Raising a lower bound a few operators at a time: 5 electrons in 4 orbitals of the radical cation of fluoroacetylene with its C2–F bond stretched to 2.20 Å

C₂HF⁺, the radical cation of fluoroacetylene (SMILES C#CF, with its heavy atoms numbered from the left), with its C2–F bond stretched from 1.22 to 2.20 Å. Bond lengths in Å: C1–C2 1.24. We keep 5 electrons in 4 localized ROHF/cc-pVDZ orbitals of the doublet, and freeze the other 16. Filled in the mean field: 1 = s(F), 2 = σ(C2–F). Half filled: 3 = π(C1–C2). Empty: 4 = σ*(C2–F).

Let a_p and b_p remove an up and a down electron from orbital p, and E_pq = a_p†a_q + b_p†b_q. Then H = Σ h_pq E_pq + ½ Σ (pq|rs) (E_pq E_rs − δ_qr E_ps) is defined by these rounded integrals, with h_pq = h_qp and (pq|rs) = (qp|rs) = (rs|pq). Any others are set to zero. That can drop small repulsion integrals, apart from their mean field, which we add to h. With that and the rounding, this H is only a model of the active space. Energies are in millihartree.
h11 = −3904, h22 = −2658, h33 = −1821, h44 = −2694, h12 = −148, h14 = 78, h24 = 383
(11|11) = 927, (11|22) = 512, (11|33) = 186, (11|44) = 655, (22|22) = 533, (22|33) = 323, (22|44) = 545, (33|33) = 509, (33|44) = 298, (44|44) = 616
(12|12) = 64, (14|14) = 110, (23|23) = 16, (24|24) = 232, (34|34) = 11
(11|12) = −8, (11|14) = 18, (11|24) = −284, (22|12) = 27, (22|14) = −38, (22|24) = −3, (33|12) = 6, (33|14) = −21, (33|24) = 111, (44|12) = 16, (44|14) = −24, (44|24) = −97
(12|14) = −83, (12|24) = −2, (14|24) = −11, (23|34) = 13

E₀ is the lowest energy of this finite-basis H for N↑ = 3 up and N↓ = 2 down electrons. Write u_p = a_p†a_p and d_p = b_p†b_p for the occupations. ⟨H⟩ is linear in the moments, the expectation values of normal-ordered products, which make up the reduced density matrices (RDMs). As H is real, we can take the state to be real, so that a product and its adjoint have the same moment. Minimizing ⟨H⟩ over all values of the moments that meet a chosen set of necessary conditions is a semidefinite program, and gives a lower bound (the variational 2-RDM method, or bootstrap).

The N-representability conditions that we impose are:
- Sum rules: ⟨(N↑ − 3)X⟩ = ⟨(N↓ − 2)X⟩ = 0, where X is 1, a_p†a_q or b_p†b_q.
- Box bounds: a product of occupations has a moment between 0 and 1, and any other moment is within ±0.5.
- ⟨A†A⟩ ≥ 0 for each single operator A that is a product of one or two creators or annihilators.
- The square O†O has ⟨O†O⟩ ≥ 0 for every real combination O of the operators in a chosen basis, so that their moment matrix ⟨A†B⟩ is positive semidefinite. It has a block for each way of changing N↑ and N↓: a†a (with b†b and 1), a†b, b†a, aa, ba, bb, a†a†, a†b†, b†b†, a, b, a† and b†. Complete blocks give the P (pair), Q (hole pair) and G (particle–hole) conditions.

This H is small enough to diagonalize, so we do that first. To make a trial state, we take the main kets of the exact lowest state, and optimize and round their amplitudes. This trial state, which we don't normalize, gives an upper bound. In its kets, pq creates the singlet pair a_p†b_q† + a_q†b_p†, pp creates a_p†b_p†, and a lone p creates a_p†.
ψ = 100|11 22 3⟩ − 46|11 44 3⟩ + 17|11 34 2⟩ − 5|12 44 3⟩ − 3|22 44 3⟩ + 2|13 22 4⟩
Its energy is U ≈ −10678.862, and its correlation energy, counted from its first ket, is 116. The orbitals hold 1.99, 1.62, 1.00 and 0.39 electrons. By the gap we mean U minus the lower bound, and by a gain or loss a rise or fall of the lower bound. We also solve with complete blocks beforehand, and use that bound and E₀ to judge our progress and decide when to stop.

We start with the operators that come nearest to annihilating ψ, those whose ⟨A†A⟩ in ψ is under 0.3 times its average over all states with this number and spin:
Block a†a: a1†a2, a1†a3, a1†a4, a3†a1, a3†a2, a3†a4, u4, b1†b2, b1†b3, b1†b4, b2†b3, d3, b4†b3
Block a†b: all but a2†b1, a2†b4, a4†b1 and a4†b2
Block b†a: b1†a1, b1†a2, b1†a3, b1†a4, b2†a2, b4†a4
Block aa: a4a2
Block ba: b3a1, b3a2, b4a2, b3a3, b2a4, b3a4
Block bb: all but b2b1 and b4b1
Block a†b†: all but a2†b2†, a2†b3†, a4†b3† and a4†b4†
Block b†b†: all but b2†b3† and b3†b4†
Block a: a4
Block b: b3
Block a†: a1†, a3†
Block b†: b1†
The bound is then −11384.

At each step we look for single operators or small groups that would rule out the current minimizer, and shortlist them, mainly by cheap estimates that use ψ. We try each candidate by solving again, and keep the one that raises the bound most per operator. Those that we show or work through are picked afterwards: the winner, and a sample that favours large gains and violations. Choices are made before rounding, and ties or very near ties are broken arbitrarily. Gains, losses and computed bounds follow from the rounded gaps, so a very small gain or loss shows as zero. Moments, matrix entries, weights and other diagnostics are each rounded from unrounded values, so they can disagree in the last digits, or show as zero when small. Numbers are computed in floating point unless they are called proved. Proved bounds are rounded outwards, and the windows between them come from the printed numbers, as do percentages. By the minimizer we mean the optimal moments, taken near their analytic centre if they aren't unique.

The dual solution is a certificate: it writes ⟨H⟩ as the bound plus nonnegative terms, such as weighted squares. A term's slack is its value in ψ, so the slacks add up to the gap and show where the bound, or ψ, falls short. In a tight certificate, an operator's square can therefore have a large weight only if the operator nearly annihilates ψ. A certificate's split into squares isn't unique, so squares that we quote in different places can come from different splits. In tables, O combines the new operators, and perhaps some already in the basis, so that its square has a negative average at the minimizer.

Step 1. The gap is 705. We try 50 candidates, and show 7.
Slack in each block or other part of the certificate, leaving out any that rounds to zero: box bounds 528, single operators 163, a†a 4, a†b 6, a†b† 4.
The off-diagonal moments that lower the minimizer's energy most, relative to ψ, are ⟨d1a2†a4⟩ = 0.5 (0.06 in ψ; coefficient −568 in ⟨H⟩, counting every term with this moment), ⟨u1a2†a4⟩ = 0.47 (0.06 in ψ; coefficient −402 in ⟨H⟩), ⟨a1†b1†b4a4⟩ = −0.5 (−0.02 in ψ; coefficient 220 in ⟨H⟩) and ⟨a2†b4†b2a4⟩ = −0.22 (0.00 in ψ; coefficient 464 in ⟨H⟩).
add | O | ⟨O†O⟩ | in ψ | gain
u2 | a1†a4 − 0.8 b1†b4 − 0.7 u2 | −0.78 | 0.44 | 6
a4†a1 | b1†b4 + 0.8 a4†a1 | −0.63 | 0.48 | 85
b3†b2 | b3†b2 + 0.9 a3†a4 − 0.6 a3†a1 | −0.59 | 0.58 | 12
d4 | a1†a2 − 0.7 d4 | −0.24 | 0.071 | 49
b4a4 | b4a4 − 0.8 b4a2 | −0.66 | 0.089 | 181
a2†b2† | a1†b1† + a2†b2† | −1.0 | 0.19 | 325
a4†b4† | a1†b1† + a4†b4† | −1.0 | 0.74 | 146
We keep a2†b2†, which puts a pair into σ(C2–F).

Step 2. The gap is 380. We try 46 candidates, and show 6.
Off the diagonal, the energy is lowered most by ⟨b2†b4⟩ = −0.50 (−0.13 in ψ; coefficient 766 in ⟨H⟩), ⟨d1a2†a4⟩ = 0.47 (0.06 in ψ; coefficient −568 in ⟨H⟩), ⟨u1a2†a4⟩ = 0.5 (0.06 in ψ; coefficient −402 in ⟨H⟩) and ⟨a1†b1†b4a4⟩ = −0.5 (−0.02 in ψ; coefficient 220 in ⟨H⟩).
The minimizer has ⟨u1u4⟩ = 0.73 (0.19 in ψ), ⟨a1†b1†b4a4⟩ = −0.5 (−0.02 in ψ; coefficient 220 in ⟨H⟩), ⟨u4⟩ = 0.76, ⟨d1⟩ = 0.97 and ⟨d1d4⟩ = 0.20. For O = a1†a4 + 0.5 b4†b1,
⟨O†O⟩ = [⟨u4⟩ − ⟨u1u4⟩] + 0.25[⟨d1⟩ − ⟨d1d4⟩] + ⟨a1†b1†b4a4⟩ = 0.03 + 0.19 − 0.50 = −0.28, against 0.18 in ψ.
Adding b4†b1 would constrain ⟨a1†b1†b4a4⟩, whose box-bound term has slack 105. It gains 86.
Other candidates:
add | O | ⟨O†O⟩ | in ψ | gain
a4†b2 | a1†b4 + a4†b2 | −1.0 | 0.71 | 36
b2a1, b2a2, b4a4 | b4a4 + 0.8 b2a2 − 0.6 b2a1 | −1.4 | 0.33 | 190
b4a3 | b4a3 + 0.7 b3a2 | −0.23 | 0.12 | 11
a4†b3† | a4†b3† + 0.8 a3†b2† | −0.30 | 0.61 | 12
a4†b4† | a1†b1† + a4†b4† | −1.0 | 0.74 | 206
We keep a4†b4†, which puts a pair into σ*(C2–F). To see why a2†b2† and a4†b4† go together, note that a2†b2†|11 44 3⟩ = a4†b4†|11 22 3⟩. These kets have amplitudes −46 and 100 in ψ, so they cancel in a2†b2† + 0.46 a4†b4†. Its square averages to 0 in ψ, against 0.17 for a2†b2† alone. The new certificate has a4†b4† in the square of a2†b2† + 0.87 a4†b4† + 0.47 a1†b1† + 0.11 a3†b3† + …, with weight 266, and its cross terms with a4†b4† supply all of the coefficient 220 of ⟨a1†b1†b4a4⟩ in ⟨H⟩.

Step 3. The gap is 174.3. We try 40 candidates, and show 9.
Terms with most slack, taking at most one from each block: 124(0.5 − ⟨d4a2†a4⟩) has 54; the square of a4†b4† + 0.83 a2†b2† + 0.46 a1†b1† − 0.33 a1†b2† + … with weight 165 has 39.
(a) The minimizer has ⟨u4b2†b4⟩ = 0.41 (0.00 in ψ; coefficient −194 in ⟨H⟩), ⟨d4⟩ = 0.01 (0.19 in ψ), ⟨u2⟩ = 0.55, ⟨u4⟩ = 0.45, ⟨u2u4⟩ = 0.01, ⟨d2d4⟩ = 0.00, ⟨a2†a4⟩ = 0.05 and ⟨a2†b2†b4a4⟩ = −0.48. For O = b2†b4 + 0.5 a4†a2 − 0.5 u4,
⟨O†O⟩ = [⟨d4⟩ − ⟨d2d4⟩] + 0.25[⟨u2⟩ − ⟨u2u4⟩] + 0.25⟨u4⟩ + ⟨a2†b2†b4a4⟩ − ⟨u4b2†b4⟩ − 0.5⟨a2†a4⟩ = 0.01 + 0.14 + 0.11 − 0.48 − 0.41 − 0.03 = −0.66, against 0.050 in ψ.
Adding a4†a2 and b2†b4 gains 100.2, and separately they gain 3.3 and 31.6.
(b) The minimizer has ⟨a2†b3†b4a3⟩ = −0.5 (−0.06 in ψ; coefficient 26 in ⟨H⟩), ⟨u3d3⟩ = 0.76 (0.00 in ψ), ⟨d3⟩ = 0.77 and ⟨u2d4⟩ = 0.01. For O = a2†b4 − a3†b3,
⟨O†O⟩ = [⟨d4⟩ − ⟨u2d4⟩] + [⟨d3⟩ − ⟨u3d3⟩] + 2⟨a2†b3†b4a3⟩ = 0.00 + 0.01 − 1.00 = −0.99, against 0.07 in ψ.
Adding a2†b4 would constrain ⟨d4a2†a4⟩ and ⟨a2†b3†b4a3⟩, whose box-bound terms have slack 54 + 11 = 65. It gains 142.2.
Gains from other candidates: a2†a3 → 0.0; a2†a4, b4†b2 and d4 → 102.3; b3†b4 → 13.2; b2†a4 and b3†a3 → 11.4; b2a2 → 7.0; b4a4 → 122.6; a2†b3† → 13.9.
We keep a2†b4, which moves an electron from σ*(C2–F) to σ(C2–F) and flips its spin. Note that a4†b4|11 34 2⟩ = a2†b4|11 44 3⟩. These kets have amplitudes 17 and −46 in ψ, so they cancel in a4†b4 + 0.37 a2†b4. Its square averages to 0.00027 in ψ, against 0.023 for a4†b4 alone. The new certificate has a2†b4 in the square of a4†b4 − 0.84 a1†b1 + 0.76 a2†b4 − 0.1 a3†b3 + …, with weight 171, and its cross terms with a2†b4 supply all of the coefficient 26 of ⟨a2†b3†b4a3⟩ in ⟨H⟩.

Step 4. The gap is 32.1. We try 34 candidates, and show 8.
Terms with most slack: 26(0.5 + ⟨a3†b2†b3a4⟩) has 10; the square of a1†b2† − 0.88 a2†b2† − 0.78 a4†b4† − 0.74 a1†b1† + … with weight 79 has 9; the square of a2†b4 + 0.58 a4†b4 − 0.56 a1†b1 + 0.46 a1†b4 + … with weight 58 has 5.
The minimizer has ⟨a3†b2†b3a4⟩ = −0.5 (−0.13 in ψ; coefficient 26 in ⟨H⟩), ⟨u4⟩ = 0.25, ⟨d2⟩ = 0.68, ⟨u3u4⟩ = 0.24 and ⟨d2d3⟩ = 0.01. For O = a3†a4 + 0.5 b3†b2,
⟨O†O⟩ = [⟨u4⟩ − ⟨u3u4⟩] + 0.25[⟨d2⟩ − ⟨d2d3⟩] + ⟨a3†b2†b3a4⟩ = 0.01 + 0.17 − 0.50 = −0.32, against 0.086 in ψ.
Adding b3†b2 gains 11.2.
Other candidates:
add | O | ⟨O†O⟩ | in ψ | gain
a4†a2, b2†b4 | b2†b4 + 0.4 a4†a2 | −0.20 | 0.031 | 12.9
a4†a3 | b2†b3 + 0.9 b1†b3 + 0.6 a4†a3 | −0.089 | 0.17 | 0.4
a2†b1 | a2†b2 − 0.6 a4†b4 − 0.2 a2†b1 | −0.010 | 0.010 | 1.6
a4†b2 | a3†b3 − 0.5 a4†b2 | −0.33 | 0.086 | 24.0
b2†a4, b3†a3, b4†a2 | b2†a4 − 0.6 b3†a3 − 0.4 b4†a2 | −0.33 | 0.25 | 9.8
b2a3 | b3a4 + 0.7 b2a3 | −0.12 | 0.22 | 7.4
a4†b3† | a3†b2† + 0.5 a4†b3† | −0.33 | 0.091 | 10.7
We keep a4†b2, which moves an electron from σ(C2–F) to σ*(C2–F) and flips its spin. Note that a2†b4|11 44 3⟩ = −a4†b2|11 22 3⟩. These kets have amplitudes −46 and 100 in ψ, so they cancel in a2†b4 − 0.46 a4†b2. Its square averages to 0.0020 in ψ, against 0.17 for a2†b4 alone. The new certificate has a4†b2 in the square of a2†b4 + 0.52 a1†b4 − 0.45 a4†b2 − 0.36 a2†b2 + …, with weight 216, and its cross terms with a4†b2 supply 195 of the coefficient 464 of ⟨a2†b2†b4a4⟩ in ⟨H⟩.

If a square averages to −v at the minimizer, forcing it up to zero should raise the bound by about kv²/2, where k is its stiffness. A new operator often gains more than that, since it allows other squares too. One extra solve gives the stiffness of every square: 1/k = gᵀ(∇²Φ)⁻¹g, where g is the gradient of that average with respect to the independent moments, and Φ = −μ Σ log det is the interior-point solver's barrier, summed over the blocks and scalar inequalities, at the central path's point with μ = gap/200. These estimates can be a poor guide, so we leave them out at steps where box bounds account for much of the gap.

Step 5. The gap is 8.12. We try 32 candidates, and show 13.
(a) The minimizer has ⟨u1a2†a4⟩ = 0.14 (0.06 in ψ; coefficient −402 in ⟨H⟩) and ⟨u1u4⟩ = 0.26 (0.19 in ψ). For A = a1†a4, B = a1†a2 and C = b4†b2,
⟨A†A⟩ = ⟨u4⟩ − ⟨u1u4⟩ = 0.022
⟨A†B⟩ = ⟨a2†a4⟩ − ⟨u1a2†a4⟩ = −0.0217, ⟨B†B⟩ = ⟨u2⟩ − ⟨u1u2⟩ = 0.022
⟨A†C⟩ = ⟨a1†b2†b4a4⟩ = 0.097, ⟨B†C⟩ = ⟨a1†b2†b4a2⟩ = −0.007, ⟨C†C⟩ = ⟨d2⟩ − ⟨d2d4⟩ = 0.70
So O = A + 0.7B − 0.1C has ⟨O†O⟩ = −0.0090, against 0.0044 in ψ.
Adding b4†b2 would give the enlarged matrix the lowest eigenvalue −0.0076, whose eigenvector's square has stiffness 48000, which suggests a gain of 1.4. It gains 2.91.
(b) The minimizer has ⟨u3a1†a4⟩ = −0.16 (−0.02 in ψ; coefficient −42 in ⟨H⟩) and ⟨a3†b2†b3a4⟩ = −0.26 (−0.13 in ψ; coefficient 26 in ⟨H⟩). For A = a3†a4, B = a3†a1 and C = b3†b2,
⟨A†A⟩ = ⟨u4⟩ − ⟨u3u4⟩ = 0.097
⟨A†B⟩ = ⟨a1†a4⟩ − ⟨u3a1†a4⟩ = 0.072, ⟨B†B⟩ = ⟨u1⟩ − ⟨u1u3⟩ = 0.10
⟨A†C⟩ = ⟨a3†b2†b3a4⟩ = −0.257, ⟨B†C⟩ = ⟨a1†b3†b2a3⟩ = −0.02, ⟨C†C⟩ = ⟨d2⟩ − ⟨d2d3⟩ = 0.71
So O = A − 0.5B + 0.3C has ⟨O†O⟩ = −0.034, against 0.020 in ψ.
Adding b3†b2 would give eigenvalue −0.041 and stiffness 2500, so we expect 2.1. It gains 1.59.
(c) The minimizer has ⟨u1a2†a4⟩ = 0.143 (0.06 in ψ; coefficient −402 in ⟨H⟩), ⟨u4⟩ = 0.277 (0.19 in ψ), ⟨u1⟩ = 0.978, ⟨u2⟩ = 0.842, ⟨u1u2⟩ = 0.820, ⟨u1u4⟩ = 0.256 and ⟨a2†a4⟩ = 0.121. For O = a1†a2† − a1†a4†,
⟨O†O⟩ = [1 − ⟨u1⟩ − ⟨u2⟩ + ⟨u1u2⟩] + [1 − ⟨u1⟩ − ⟨u4⟩ + ⟨u1u4⟩] − 2[⟨u1a2†a4⟩ − ⟨a2†a4⟩] = 0.000 + 0.001 − 0.044 = −0.043, against 0 in ψ.
Adding a1†a2† and a1†a4† would give eigenvalue −0.022 and stiffness 7400, so we expect 1.8. They gain 4.68.
Gains from other candidates: a2†a3 → 2.63; a4†a3 → 0.74; b4†b1 → 0.34; b4†b2 and d4 → 3.97; a2†b1 → 0.00; b2†a4 and b3†a3 → 0.00; b2†a4, b3†a3 and b4†a2 → 0.00; a1†a2† and a2†a4† → 0.72; a1†a3† and a2†a3† → 3.00; a4†b3† → 0.12.
We keep b4†b2, which moves an electron from σ(C2–F) to σ*(C2–F). Note that a1†a4|12 44 3⟩ = −b4†b2|11 22 3⟩. These kets have amplitudes −5 and 100 in ψ, so they cancel in a1†a4 − 0.05 b4†b2. Its square averages to 0.0010 in ψ, against 0.0030 for a1†a4 alone. The new certificate has b4†b2 in the square of a1†a4 + 0.86 a1†a2 − 0.44 b1†b2 − 0.08 b4†b2 + …, with weight 341, and its cross terms with b4†b2 supply −23 of the coefficient −72 of ⟨d2b1†b4⟩ in ⟨H⟩.

Step 6. The gap is 5.21. We try 29 candidates, and show 9.
The minimizer has ⟨u2a1†a4⟩ = 0.031 (−0.02 in ψ; coefficient −72 in ⟨H⟩), ⟨u4⟩ = 0.27 (0.19 in ψ), ⟨a1†a4⟩ = −0.057 (−0.022 in ψ; coefficient 156 in ⟨H⟩), ⟨u1⟩ = 0.99, ⟨u2⟩ = 0.840, ⟨u1u2⟩ = 0.83 and ⟨u2u4⟩ = 0.11. For O = a1†a2† + a2†a4†,
⟨O†O⟩ = [1 − ⟨u1⟩ − ⟨u2⟩ + ⟨u1u2⟩] + [1 − ⟨u2⟩ − ⟨u4⟩ + ⟨u2u4⟩] + 2[⟨a1†a4⟩ − ⟨u2a1†a4⟩] = 0.000 + 0.000 − 0.176 = −0.176, against 0 in ψ.
Adding a1†a2† and a2†a4† would give eigenvalue −0.088 and stiffness 250, so we expect 1.0. They gain 1.15.
Other candidates:
add | lowest eigenvector of the enlarged matrix | eigenvalue −v | eigenvector's square in ψ | k | kv²/2 | gain
u2, u3 | 0.7 a1†a4 + 0.4 u3 − 0.4 u2 + 0.3 d3 + … | −0.088 | 0.012 | 200 | 0.77 | 3.27
a2†a3 | 0.7 a1†a3 + 0.5 a2†a3 + 0.4 b4†b3 − 0.3 b1†b3 + … | −0.019 | 0.012 | 2.8 | <0.01 | 0.60
a2†a4, u3 | 0.8 a1†a4 − 0.4 a2†a4 − 0.2 b4†b2 + 0.2 u3 + … | −0.027 | 0.018 | 2000 | 0.73 | 2.64
u3, d2 | 0.7 a1†a4 + 0.4 u3 − 0.4 d2 − 0.3 u4 + … | −0.054 | 0.0079 | 710 | 1.0 | 3.02
a4†a3 | 0.7 a1†a3 − 0.5 b2†b3 − 0.3 a4†a3 − 0.2 b1†b3 + … | −0.041 | 0.037 | 11 | 0.01 | 1.02
b3†b2 | 0.8 a3†a4 − 0.5 a3†a1 + 0.3 b3†b2 − 0.2 a3†a2 | −0.045 | 0.019 | 1600 | 1.6 | 1.32
a4†b1 | 0.7 a2†b4 − 0.5 a1†b4 + 0.4 a4†b4 + 0.08 a4†b1 + … | −0.0034 | 0.0022 | 120 | <0.01 | 0.42
a4†b3† | 0.7 a3†b2† + 0.7 a3†b1† − 0.3 a1†b3† + 0.2 a4†b3† + … | −0.015 | 0.016 | 2.0 | <0.01 | 0.12
We keep u2 and u3. Note that u2|11 22 3⟩ = u3|11 22 3⟩. So this ket of ψ is annihilated by u2 − u3. Its square averages to 0.19 in ψ, against 0.83 for u2 alone. The new certificate has u3 in the square of a1†a2 − 0.99 d3 − 0.78 b1†b4 − 0.59 u3 + 0.57 u2 + …, with weight 55.

Step 7. The gap is 1.938. We try 28 candidates, and show 9.
Terms with most slack: the square of a1†b1† − 0.58 a2†b1† − 0.17 a4†b1† − 0.15 a1†b2† + … with weight 632 has 0.67; the square of a2†b2 − 0.98 a4†b4 − 0.81 a2†b4 + 0.62 a1†b1 + … with weight 153 has 0.57.
The minimizer has ⟨a3†b2†b3a4⟩ = −0.17 (−0.13 in ψ; coefficient 26 in ⟨H⟩). For A = a3†a4, B = b3†b2, C = a3†a1 and D = a3†a2,
⟨A†A⟩ = ⟨u4⟩ − ⟨u3u4⟩ = 0.037753
⟨A†B⟩ = ⟨a3†b2†b3a4⟩ = −0.17007, ⟨B†B⟩ = ⟨d2⟩ − ⟨d2d3⟩ = 0.7742
⟨A†C⟩ = ⟨a1†a4⟩ − ⟨u3a1†a4⟩ = 0.00380, ⟨B†C⟩ = ⟨a1†b3†b2a3⟩ = −0.0045, ⟨C†C⟩ = ⟨u1⟩ − ⟨u1u3⟩ = 0.0378
⟨A†D⟩ = ⟨a2†a4⟩ − ⟨u3a2†a4⟩ = 0.00288, ⟨B†D⟩ = ⟨a2†b3†b2a3⟩ = 0.0017, ⟨C†D⟩ = ⟨a1†a2⟩ − ⟨u3a1†a2⟩ = −0.0015, ⟨D†D⟩ = ⟨u2⟩ − ⟨u2u3⟩ = 0.0378
So O = A + 0.22B − 0.1C − 0.1D has ⟨O†O⟩ = −0.000093, against 0.0030 in ψ.
Adding b3†b2 would give eigenvalue −0.00011 and stiffness 31000, so we expect less than 0.001. It gains 0.002.
Other candidates:
add | eigenvector | −v | in ψ | k | kv²/2 | gain
a2†a4 | 0.5 a2†a4 + 0.4 d3 + 0.4 a1†a4 + 0.3 b1†b2 + … | −0.0014 | 0.00043 | 140000 | 0.14 | 0.276
a4†a2 | 0.6 b1†b4 + 0.5 a1†a4 + 0.4 d3 − 0.04 a4†a2 + … | −0.00072 | 0.00083 | 180000 | 0.047 | 0.118
b4†b1 | 0.9 a1†a4 + 0.3 a1†a2 + 0.2 d3 + 0.04 b4†b1 + … | −0.0013 | 0.00057 | 710000 | 0.60 | 0.583
a4†b1 | 0.7 a2†b4 + 0.4 a4†b4 − 0.4 a1†b4 + 0.09 a4†b1 + … | −0.0046 | 0.0012 | 190 | 0.002 | 0.733
a1†a2†, a2†a4† | 0.7 a1†a2† + 0.7 a2†a4† | −0.0038 | 0 | 55000 | 0.40 | 0.453
a1†a3†, a3†a4† | 0.7 a1†a3† − 0.7 a3†a4† | −0.0038 | 0 | 55000 | 0.40 | 0.453
a2†a3†, a3†a4† | 0.7 a2†a3† − 0.7 a3†a4† | −0.0029 | 0 | 65000 | 0.27 | 0.997
a4†b3† | 0.7 a3†b2† + 0.7 a3†b1† + 0.2 a4†b3† − 0.2 a1†b3† + … | −0.0051 | 0.0021 | 1.7 | <0.001 | 0.050
We keep a4†b1, which moves an electron from s(F) to σ*(C2–F) and flips its spin. The new certificate has a4†b1 in the square of a2†b4 + 0.41 a4†b4 − 0.41 a4†b2 + 0.07 a4†b1 + …, with weight 351, and its cross terms with a4†b1 supply 21 of the coefficient 32 of ⟨u4b1†b2⟩ in ⟨H⟩.

Step 8. The gap is 1.205. We try 24 candidates, and show 8.
Slack by part: a†a 0.54, a†b 0.33, a†b† 0.34.
Terms with most slack: the square of a1†a2 + 0.98 a1†a4 − 0.17 b1†b4 − 0.14 u4 + … with weight 317 has 0.44; the square of a1†b1† + 0.16 a4†b1† − 0.15 a2†b1† + 0.06 a2†b4† + … with weight 1008 has 0.34; the square of a2†b2 − 0.71 a3†b3 − 0.58 a4†b4 + 0.49 a1†b1 + … with weight 92 has 0.25.
add | eigenvector | −v | in ψ | k | kv²/2 | gain
a2†a4 | 0.6 a1†a4 + 0.4 d3 + 0.4 a2†a4 − 0.3 u4 + … | −0.00054 | 0.00032 | 510000 | 0.074 | 0.172
a4†a1 | 0.7 a1†a2 + 0.5 a1†a4 − 0.4 b1†b4 − 0.017 a4†a1 + … | −0.00011 | 0.00055 | 7300000 | 0.044 | 0.060
a4†a2 | 0.6 a1†a4 + 0.5 d3 + 0.3 a1†a2 − 0.021 a4†a2 + … | −0.00018 | 0.00043 | 1200000 | 0.019 | 0.056
a4†a3 | 0.7 b2†b3 + 0.6 b1†b3 + 0.2 a4†a3 − 0.1 b4†b3 + … | −0.0033 | 0.0011 | 4900 | 0.027 | 0.034
b4†b1 | 0.9 a1†a4 + 0.4 a1†a2 + 0.2 d3 + 0.04 b4†b1 + … | −0.0011 | 0.00040 | 1000000 | 0.61 | 0.604
a2†b1 | 0.7 a3†b3 + 0.4 a1†b1 − 0.4 a2†b2 + 0.1 a2†b1 + … | −0.00074 | 0.0014 | 1.4 | <0.001 | 0.000
a2†a3†, a3†a4† | 0.7 a2†a3† − 0.7 a3†a4† | −0.0018 | 0 | 150000 | 0.24 | 0.759
a4†b3† | 0.7 a3†b2† + 0.6 a3†b1† + 0.2 a4†b3† − 0.1 a1†b3† + … | −0.0026 | 0.0011 | 5000 | 0.017 | 0.019
We keep b4†b1, which moves an electron from s(F) to σ*(C2–F). The new certificate has b4†b1 in the square of a1†a4 + 0.49 a1†a2 − 0.1 u4 + 0.04 b4†b1 + …, with weight 609, and its cross terms with b4†b1 supply 44 of the coefficient 220 of ⟨a1†b1†b4a4⟩ in ⟨H⟩.

With 9 operators added, the bound is −10679.463 and the gap is 0.601. We stop here, because little is left to gain in this way.

To judge what completing one block would gain, we can add up kv²/2 over the negative eigenvectors that it would have at the last minimizer:
block | lowest eigenvalue | Σ kv²/2 | gain
a†a | −0.0035 | 0.21 | 0.260
a†b | −0.00059 | <0.001 | 0.009
b†a | −0.00030 | <0.001 | 0.009
aa | 0.036 | 0 | 0.000
ba | 0.0001 | 0 | 0.000
bb | 0 | 0 | 0.000
a†a† | −0.00070 | 0.085 | 0.167
a†b† | −0.0028 | <0.001 | 0.021
b†b† | 0 | 0 | 0.000
Completing every block, which gives all of P, Q and G, would leave a gap of 0.341. Adding the T1 and T2 conditions as well, ⟨O†O + OO†⟩ ≥ 0 for every cubic O, would leave 0.341.

To see which of the first 7 choices still matter, we take each out of the final basis in turn:
operators | gain when added | loss if removed now
a2†b2† | 325 | 71.4
a4†b4† | 206 | 10.08
a2†b4 | 142.2 | 126.0
a4†b2 | 24.0 | 27.90
b4†b2 | 2.91 | 0.917
u2, u3 | 3.27 | 3.69
a4†b1 | 0.733 | 0.754

A cheaper search takes the candidate with the highest score per operator at each step, without trying the others. Let −v be the lowest eigenvalue that the candidate's block would have at the minimizer, and s the average in ψ of that eigenvector's square. From the same start, each score picks up to 9 operators, and stops sooner if it finds no candidate that fits. These are its picks, and the gap after each:
By the violation v: a2†b2† → 380; a4†b4† → 174.3; a2†b4 → 32.1; a4†b2 → 8.12; b3†b2 → 6.53; a2†a3 → 4.00; a1†a2† and a2†a4† → 3.65; a1†a4† → 1.020.
By the relative violation v/(v + s): a2†b4 → 448; a2†b2† → 365; a4†b2 → 127.4; a4†b4† → 8.12; b3†b4 → 6.43; d4 → 5.61; a2†a4 → 4.03; a4†b1 → 3.07; b4†b2 → 2.785.
By their product v²/(v + s): a2†b2† → 380; a4†b4† → 174.3; a2†b4 → 32.1; a4†b2 → 8.12; a1†a2† and a2†a4† → 7.40; a1†a4† → 1.020; a4†b3† → 0.924; a4†b1 → 0.545.
The search above left 0.601 after 9 operators.

For a proof in whole numbers, we take the conditions that we chose, and leave out operators or split blocks wherever that loses little. We then search for whole numbers near their sum-of-squares certificate for 10⟨H⟩, by lattice reduction and simulated annealing. Each Gram matrix Z below is given by its lower triangle. It is positive semidefinite, since in Gaussian elimination every pivot is positive, and so Σ Z_AB ⟨A†B⟩ ≥ 0.

a1†a4: 5043
a1†a2: 2990 2342
d3: 501 −305 786
b1†b4: −380 −615 426 369
u3: 133 −251 409 239 218
u4: −541 −41 −395 −177 −198 218
u2: −17 319 −396 −250 −214 185 213
b1†b2: 271 0 213 141 106 −129 −101 202
b4†b2: −264 −155 −26 20 −7 28 1 −12 14
b4†b1: 172 103 16 −14 4 −18 0 9 −9 6
Pivots: 5043, 569, 99, 47, 1.2, 1.6, 0.11, 4.4, 0.04, 0.08

a2†b4: 4912
a4†b4: 1294 1740
a4†b2: −1990 −301 881
a3†b3: −130 −110 −130 765
a1†b1: −1409 −896 503 0 743
a2†b2: −1184 −909 434 −160 691 727
a1†b4: 873 −283 −422 0 −81 −50 588
a4†b1: 251 91 −100 0 −82 −73 25 14
Pivots: 4912, 1399, 39, 15, 135, 31, 20, 0.01

a3†b4: 4972
a3†b2: −2049 2113
a2†b3: −130 −160 904
a4†b3: −110 −130 −422 769
a3†b1: 413 −291 0 0 47
Pivots: 4972, 1269, 865, 504, 0.77

a1†b1†: 13580
a4†b1†: 809 7440
a2†b1†: −445 −3528 5609
a1†b2†: 596 −598 1331 2804
a2†b4†: −933 −110 −90 85 2324
a1†b4†: 139 584 −1624 −1908 668 2166
a4†b2†: −830 865 −93 331 1411 −110 1320
a2†b2†: 640 −20 1047 −95 −283 −20 −284 675
a4†b4†: 953 86 141 −268 −364 188 −367 330 249
Pivots: 13580, 7392, 3936, 2443, 2244, 494, 106, 195, 0.02

a3†b1†: 2482
a3†b2†: 339 47
Pivots: 2482, 0.70

b1†b4†: 3883
b1†b2†: −2875 2417
b2†b4†: 414 −280 47
Pivots: 3883, 288, 0.42

Single squares, with |O|² = O†O: 5468|a3†a4†|² + 9371|a1†a4†|²
Sum rules: (N↑ − 3)(−11293 + 2592 u1 + 622 a1†a2 − 686 a1†a4 + 4230 u2 + 1960 a2†a4 − 732 u3 − 1470 u4 − 876 d1 − 1352 b1†b2 − 80 b1†b4 + 4995 d2 − 1864 b2†b4 + 4539 d3 + 7651 d4) + (N↓ − 2)(−6512 − 2679 u1 + 730 a1†a2 − 1422 a1†a4 + 387 u2 + 1376 a2†a4 + 301 u3 + 555 d1 − 306 b1†b2 − 1304 b1†b4 + 1710 d2 + 2012 b2†b4 + 1305 d3 + 1387 d4)
Subtract the averages of all these from 10⟨H⟩. For example, these coefficients of 10⟨H⟩ split as follows:
⟨a2†a4⟩: 7660 = 5980 (a†a) + 8352 (a†b†) − 6672 (sum rules)
⟨b2†b4⟩: 7660 = 282 (a†a) − 7068 (a†b) + 5116 (a†b†) + 5750 (b†b†) + 3580 (sum rules)
⟨u1b2†b4⟩: −5680 = −3816 (a†b†) − 1864 (sum rules)
⟨a2†b2†b4a4⟩: 4640 = 3980 (a†b) + 660 (a†b†)
⟨d1b2†b4⟩: −4020 = −282 (a†a) − 5750 (b†b†) + 2012 (sum rules)
The remainder is −106785 − 12⟨u1d1⟩ + 197⟨u3d3⟩ + 16⟨u4d2⟩ + 55⟨d2d3⟩ + 178⟨d3d4⟩, which by the box bounds is at least −106797.
So E₀ ≥ −106797/10. The computed bound was −10679.463, so this shorter proof gives up 0.237.

With the trial state, we have proved −10679.700 ≤ E₀ ≤ −10678.861, a window of 0.839, or 0.72% of ψ's correlation energy. Our earlier diagonalization gave E₀ ≈ −10679.203, so the lower bound is off by 0.497 and the upper by 0.342.